Quantum Max Cut on a graph with 6 vertices and 11 edges, with weights

On 6 qubits, hᵢⱼ = (1 − SWAPᵢⱼ)/2 projects on a singlet. Bound the top eigenvalue λ of Σ w hᵢⱼ over the 11 edges:
w = 3 on 1–2, 1–6, 2–3, 2–5, 3–6
w = 1 on 1–4, 2–6, 3–4, 4–5, 4–6, 5–6

Bounds are rounded outwards (lower ones down, upper ones up). Percentages come from the printed bounds, and the share of λ that the matching achieves is rounded down.

Any state's score bounds λ from below. A maximum cut, {1,3,5} | {2,4,6}, misses 2–6, 4–6, and scores 19/2 as a product state. Singlets on the matching 1–4, 2–5, 3–6 leave 1/4 on the other edges, and score 7 + 14/4 = 10.5.

From above, a star of d edges has Σh ≤ (d+1)/2, so the positive parts of 2⟨h⟩ − 1 form a fractional matching. Its dual, yᵢ + yⱼ ≥ w with y = 2 on {2,6} and 1 on {1,3,5} (0 elsewhere), gives λ ≤ (21 + 7)/2 = 14.

Squares of Hermitian operators are nonnegative, and expand by h² = h and {hᵢⱼ, hᵢₖ} = (hᵢⱼ + hᵢₖ − hⱼₖ)/2. Images are under (1 3).
  (9 − 4(h₁₂ + h₁₄) − 5h₁₆)² = 81 − 38(h₁₂ + h₁₄) − 45h₁₆ − 8h₂₄ − 10(h₂₆ + h₄₆), weight 7, 2 images
  (4 − 2(h₁₂ + h₂₃ + h₂₅) − h₂₆)² = 16 − 7(h₁₂ + h₂₃ + h₂₅) − 4h₂₆ − 2(h₁₃ + h₁₅ + h₃₅) − (h₁₆ + h₃₆ + h₅₆), weight 94
  (3 − 2(h₂₅ + h₄₅))² = 9 − 6(h₂₅ + h₄₅) − 2h₂₄, weight 11
  (7 − 4h₂₅ − 5h₄₅ − h₅₆)² = 49 − 28h₂₅ − 32.5h₄₅ − 8.5h₅₆ − 10h₂₄ − 2h₂₆ − 2.5h₄₆, weight 7
  (3 − 2(h₁₆ + h₃₆))² = 9 − 6(h₁₆ + h₃₆) − 2h₁₃, weight 23
  (5 − 3(h₁₆ + h₃₆) − (h₄₆ + h₅₆))² = 25 − 13.5(h₁₆ + h₃₆) − 5.5(h₄₆ + h₅₆) − 4.5h₁₃ − 1.5(h₁₄ + h₁₅ + h₃₄ + h₃₅) − 0.5h₄₅, weight 28
The weighted sum is ≥ 0, with constant 2×7×81 + 94×16 + 11×9 + 7×49 + 23×9 + 28×25 = 3987. Dropping non-edges, each coefficient of −h should reach 308w:
  1–2, 2–3: 7×38 + 94×7 = 924
  1–4, 3–4: 7×38 + 28×1.5 = 308
  1–6, 3–6: 7×45 + 94×1 + 23×6 + 28×13.5 = 925
  2–5: 94×7 + 11×6 + 7×28 = 920, short by 4
  2–6: 2×7×10 + 94×4 + 7×2 = 530
  4–5: 11×6 + 7×32.5 + 28×0.5 = 307.5, short by 0.5
  4–6: 2×7×10 + 7×2.5 + 28×5.5 = 311.5
  5–6: 94×1 + 7×8.5 + 28×5.5 = 307.5, short by 0.5
Since h ≤ 1, λ ≤ (3987 + 5)/308 < 12.9611.

Diagonalization certifies 12.83298 ≤ λ ≤ 12.83299. Measured from the lower end, the stars are 9.1% off and these squares 1.0%. At level k of a hierarchy, a semidefinite program finds the best sum of squares of degree-k polynomials in Paulis or swaps:
  Pauli level 1 (11 moments): λ ≤ 18.0001, 40% off
  swap level 1 (38 moments): λ ≤ 12.83299, <0.001% off
  Pauli level 2 (38 moments): λ ≤ 12.83299, <0.001% off
  swap level 2 (47 moments): λ ≤ 12.83299, <0.001% off

Total spin 3 scores 0. For each lower total spin S, the top eigenvalue, and its bound from swap level 1 with ⟨hS²⟩ = S(S+1)⟨h⟩ imposed:
  S = 2, irrep [5,1], dimension 6 − 1 = 5: x/2 ≈ 7.237, where x⁴ − 35x³ + 426x² − 2122x + 3708 = 0; bound 7.238
  S = 1, irrep [4,2], dimension 15 − 6 = 9: 11.561; bound 11.563
  S = 0, irrep [3,3], dimension 20 − 15 = 5: x/2 ≈ 12.833, where x³ − 56x² + 1005x − 5812 = 0; bound 12.833
Only S = 0 has a bound reaching λ.

By the printed squares alone, the matching achieves 10.5/12.9611 ≥ 81.0% of λ.